The ground-state spin of Mn₄Cr₄ as a sawtooth ring of 4 triangles

Sites 1, 3, 5, 7 are Mn²⁺ (s = 5/2); sites 2, 4, 6, 8 are Cr³⁺ (s = 3/2). H = Σ J Sᵢ·Sⱼ over 12 bonds (model values, cm⁻¹):
J = 8 on 1–2, 1–8, 2–3, 3–4, 4–5, 5–6, 6–7, 7–8
J = 1 on 1–3, 1–7, 3–5, 5–7
Without diagonalizing, which total spin from 0 to 16 has the least energy E(S)? M is the total Sᶻ.

Bounds are rounded outwards (lower ones down, upper ones up). Differences and the percentage come from the printed bounds.

Lieb–Mattis fails on the loop 1–2–3–1, with its 3 antiferromagnetic bonds. A best collinear state turns 2, 4, 6, 8 down and frustrates 1–3, 1–7, 3–5, 5–7, for an energy −265 + 2×25 = −215 and |M| = 4.

S(A) sums the spins on the sites A, and a ⊗ b → c gives the sizes of two spins and of their sum. In a coupled state Sᵢ acts as gᵢS(A) (projection theorem), with g = 1 at first. Joining A to B adds the energy K times the product S(A)·S(B), where K = Σ J gᵢgⱼ over the bonds between them:
  Align S(1,7) to 5: g = 1/2, inner bonds 1×6.25 = 6.25.
  Align S(2,6) to 3: g = 1/2.
  Align S(3,5) to 5: g = 1/2, inner bonds 1×6.25 = 6.25.
  S(3,5) with S₄, 5 ⊗ 3/2 → 7/2: product (15.75 − 30 − 3.75)/2 = −9, K = 2×8×(1/2) = 8, energy −72; g scales by (30 − 9)/15.75 = 4/3 and −1/3.
  S(1,7) with S₈, 5 ⊗ 3/2 → 7/2: product (15.75 − 30 − 3.75)/2 = −9, K = 2×8×(1/2) = 8, energy −72; g scales by (30 − 9)/15.75 = 4/3 and −1/3.
  S(1,7,8) with S(3,4,5), 7/2 ⊗ 7/2 → 7: product (56 − 15.75 − 15.75)/2 = 12.25, K = 2×1×(2/3)×(2/3) = 8/9, energy 98/9; g scales by 1/2 and 1/2.
  S(1,3,4,5,7,8) with S(2,6), 7 ⊗ 3 → 4: product (20 − 56 − 12)/2 = −24, K = 4×8×(1/3)×(1/2) = 16/3, energy −128.
So min E ≤ 2×6.25 − 2×72 + 98/9 − 128 = −4475/18, with S = 4. A matrix-product state certifies E(4) ≤ −259.04. Any sector with a lower bound above that is out.

Split H − 30.5M into solvable pieces, whose minima add up to a lower bound. M′ is a piece's own M:
  5 S₁·S₂ − 10M′ is least at 5/2 ⊗ 3/2 → 1: 5×(−5.25) − 10×1 = −36.25; likewise S₁·S₈, S₂·S₃, S₃·S₄, S₄·S₅, S₅·S₆, S₆·S₇ and S₇·S₈
  2 S₁·S(2,8) − 3.5M′ is least at 5/2 ⊗ 3 → 3/2: 2×(−8.5) − 3.5×(3/2) = −22.25; likewise S₃·S(2,4), S₅·S(4,6) and S₇·S(6,8)
  0.5 S(1,2,3)² − 3.5M′ is least at spin 5/2: 0.5×8.75 − 3.5×(5/2) = −4.375; likewise S(1,7,8)², S(3,4,5)² and S(5,6,7)²
Bonds in several pieces get their full J: 5 + 2 + 1 = 8 on 1–2 (and bonds equivalent by symmetry). The pieces' fields total 2×10 + 3×3.5 = 30.5 on every site. Subtract the squares' s(s+1) terms, 42.5. The sum is −8×36.25 − 4×22.25 − 4×4.375 − 42.5 = −439, so at M = S, E(S) ≥ −439 + 30.5S. That reaches −259.04 at S ≈ 5.90, and excludes S ≥ 6.

A moment bound minimizes ⟨H⟩ requiring only ⟨O†O⟩ ≥ 0 for spin polynomials O of a given degree (at degree 3, scalars and vectors on connected sites), and that S² acts as S(S+1) in the moments used. Optimality adds two facts about a sector's lowest state: ⟨[H, Sᵢ·Sⱼ×Sₖ]⟩ = 0, and ⟨[O, [H, O]]⟩ ≥ 0 for O = Σ c Sᵢ·Sⱼ. Certified bounds on E(S) (costs are for S = 4), with a dash where one wasn't run:
S | multiplets | degree 1 (6 moments, <0.1 s) ≥ | degree 2 (71, <0.1 s) ≥ | + optimality (71, 0.1 s) ≥ | + degree 3 (309, 0.4 s) ≥ | trial ≤
0 | 852 | −276.52 | −230.00 | – | – | –
1 | 2428 | −296.01 | −236.83 | – | – | –
2 | 3652 | −310.06 | −244.25 | – | – | –
3 | 4378 | −323.52 | −251.97 | −251.76 | −250.15 | −249.49
4 | 4566 | −325.01 | −259.71 | −259.59 | −259.07 | −259.04
5 | 4280 | −305.01 | −239.73 | −239.06 | −237.54 | −237.16
6 | 3656 | −281.01 | −214.48 | – | – | –
The spins not listed are already excluded.

Degree 1 removes none; degree 2 removes S = 0 to 3 and 5. E(4) is enclosed to 0.03 cm⁻¹ (0.012% of 259.04). So the ground state has S = 4, as the collinear state suggests. The lowest level of another spin lies between −250.15 + 259.04 = 8.89 and −249.49 + 259.07 = 9.58 cm⁻¹ higher.

Uncertified mean ⟨Sᶻᵢ⟩ at M = S = 4 in the last relaxation (trial state in brackets): 2.11 (2.11) on {1,3,5,7}, −1.11 (−1.11) on {2,4,6,8}.